Bound states of a network with four attractive vertices and one lead

The wires are AB, BC, CD, CF, EH, HI of length 1; BE, EG, GK, HJ, IK of length 2. A half-infinite lead starts at E. A continuous ψ has the energy ∫ψ′² + Σαψ(vertex)², with α = −1 at F and G; α = −1/2 at A and E; α = 0 at C and J; α = 1 at B and I; α = 2 at H and K; α = 3 at D. Count the levels λ = −κ² below the continuum, and bound them.

Bounds on λ and κ are rounded outwards (lower ones down, upper ones up), and for the supersolution κ coth κℓ is rounded down and κ/sinh κℓ up. Percentages and factors come from the printed bounds, and are rounded up.

For given vertex values, named after the vertices, the least energy is approached with ψ linear on the wires and nearly constant on the leads:

A²/2 + 7B²/2 + 3C² + 4D² + 3E²/2 + 9H²/2 + 5I²/2 + J²/2 + 3K² − 2AB − 2BC − BE − 2CD − 2CF − EG − 2EH − GK − 2HI − HJ − IK
= (1/2)(A − 2B)² + 4(D − C/4)² + (1/2)(J − H)² + (3/2)(B − 2C/3 − E/3)² + (25/12)(C − 4E/25 − 12F/25)² − (12/25)(F + E/3)² + (4/3)(E − 3G/8 − 3H/4)² − (3/16)(G + 2H + 8K/3)² + 4(H − I/4 + K/4)² + (9/4)(I − K/9)² + (73/18)K².

With two negative squares, there are exactly two negative levels.

Cutting every wire at its midpoint lowers all levels, and forcing ψ = 0 at a vertex's neighbours raises the lowest. Either way, each attractive vertex is left at the centre of a star, whose κ solves one equation.

vertex | cut star | pinned star
A | κ[tanh(κ/2)] = 1/2, κ ≤ 1.044 | unbound: Σ1/ℓ = 1 ≥ 1/2
E | κ[1 + tanh(κ/2) + 2 tanh(κ)] = 1/2, κ ≤ 0.292 | unbound: Σ1/ℓ = 2 ≥ 1/2
F | κ[tanh(κ/2)] = 1, κ ≤ 1.544 | unbound: Σ1/ℓ = 1 ≥ 1
G | κ[2 tanh(κ)] = 1, κ ≤ 0.772 | unbound: Σ1/ℓ = 1 ≥ 1

So λ₁ ≥ −2.39. No pinned star binds, though the network does.

For given vertex values, the least energy plus κ²∫ψ² is a quadratic form. Its matrix Q has the diagonal α + κ×(leads) + Σκ coth κℓ and the off-diagonals −κ/sinh κℓ. At κ = 0.87, (κ coth κℓ, κ/sinh κℓ) is (1.240, 0.885) for ℓ = 1; (0.925, 0.316) for ℓ = 2. Rounded down and applied to (11, 9, 32, 7, 2, 118, 2, 1, 1, 1, 1), Q gives

A: 0.740×11 − 0.885×9 = 0.175
B: 4.405×9 − 0.885×(11 + 32) − 0.316×2 = 0.958
C: 3.720×32 − 0.885×(9 + 7 + 118) = 0.45
D: 4.240×7 − 0.885×32 = 1.36
E: 3.460×2 − 0.316×(9 + 2) − 0.885×1 = 2.559
F: 0.240×118 − 0.885×32 = 0
G: 0.850×2 − 0.316×(2 + 1) = 0.752
H: 5.405×1 − 0.885×(2 + 1) − 0.316×1 = 2.434
I: 3.165×1 − 0.885×1 − 0.316×1 = 1.964
J: 0.925×1 − 0.316×1 = 0.609
K: 3.850×1 − 0.316×(2 + 1) = 2.902

Such a positive vector with no negative row (a supersolution) makes Q positive semidefinite, so λ₁ ≥ −0.7569. In general Q has one negative pivot for each level below −κ². Take the pivots from A to K.

At κ = 0.866 they are 0.738, 3.34, 3.48, 4.01, 3.42, 0.00042, 0.804, 5.07, 3.01, 0.901, 3.68, and at 0.865 the negative one is F's −0.00039, so −0.7500 ≤ λ₁ ≤ −0.7482.
At κ = 0.382 they are 0.548, 1.95, 2.66, 3.69, 1.99, −0.350, 0.085, 3.65, 2.38, 0.531, 0.058, and at 0.381 the negative ones are F's −0.35 and K's −0.00023, so −0.14593 ≤ λ₂ ≤ −0.14516.

Against those upper bounds, κ² of the deepest cut stars overstates the binding energies by at most a factor of 3.2 and a factor of 7.6, and the supersolution, with κ set just above the numerical ground state's, overstates the first by at most 1.2%.

With R the inverse of the zero-energy form's matrix, changing one α by −1/Rᵥᵥ makes that form singular, and a level passes through zero.

vertex | α | Rᵥᵥ | the count becomes
A | −1/2 | 1046/219 | 3 for α < −371/523 ≈ −0.709
B | 1 | 152/219 | 3 for α < −67/152 ≈ −0.441
C | 0 | 0 | 2 for every α
D | 3 | 1/4 | 3 for α < −1
E | −1/2 | 18/73 | 3 for α < −41/9 ≈ −4.56
F | −1 | −2.056 | 1 for α ≥ about −0.514
G | −1 | −658/219 | 1 for α ≥ −439/658 ≈ −0.667
H | 2 | 127/438 | 3 for α < −184/127 ≈ −1.45
I | 1 | 98/219 | 3 for α < −121/98 ≈ −1.23
J | 0 | 2.290 | 3 for α < about −0.437
K | 2 | 18/73 | 3 for α < −37/18 ≈ −2.06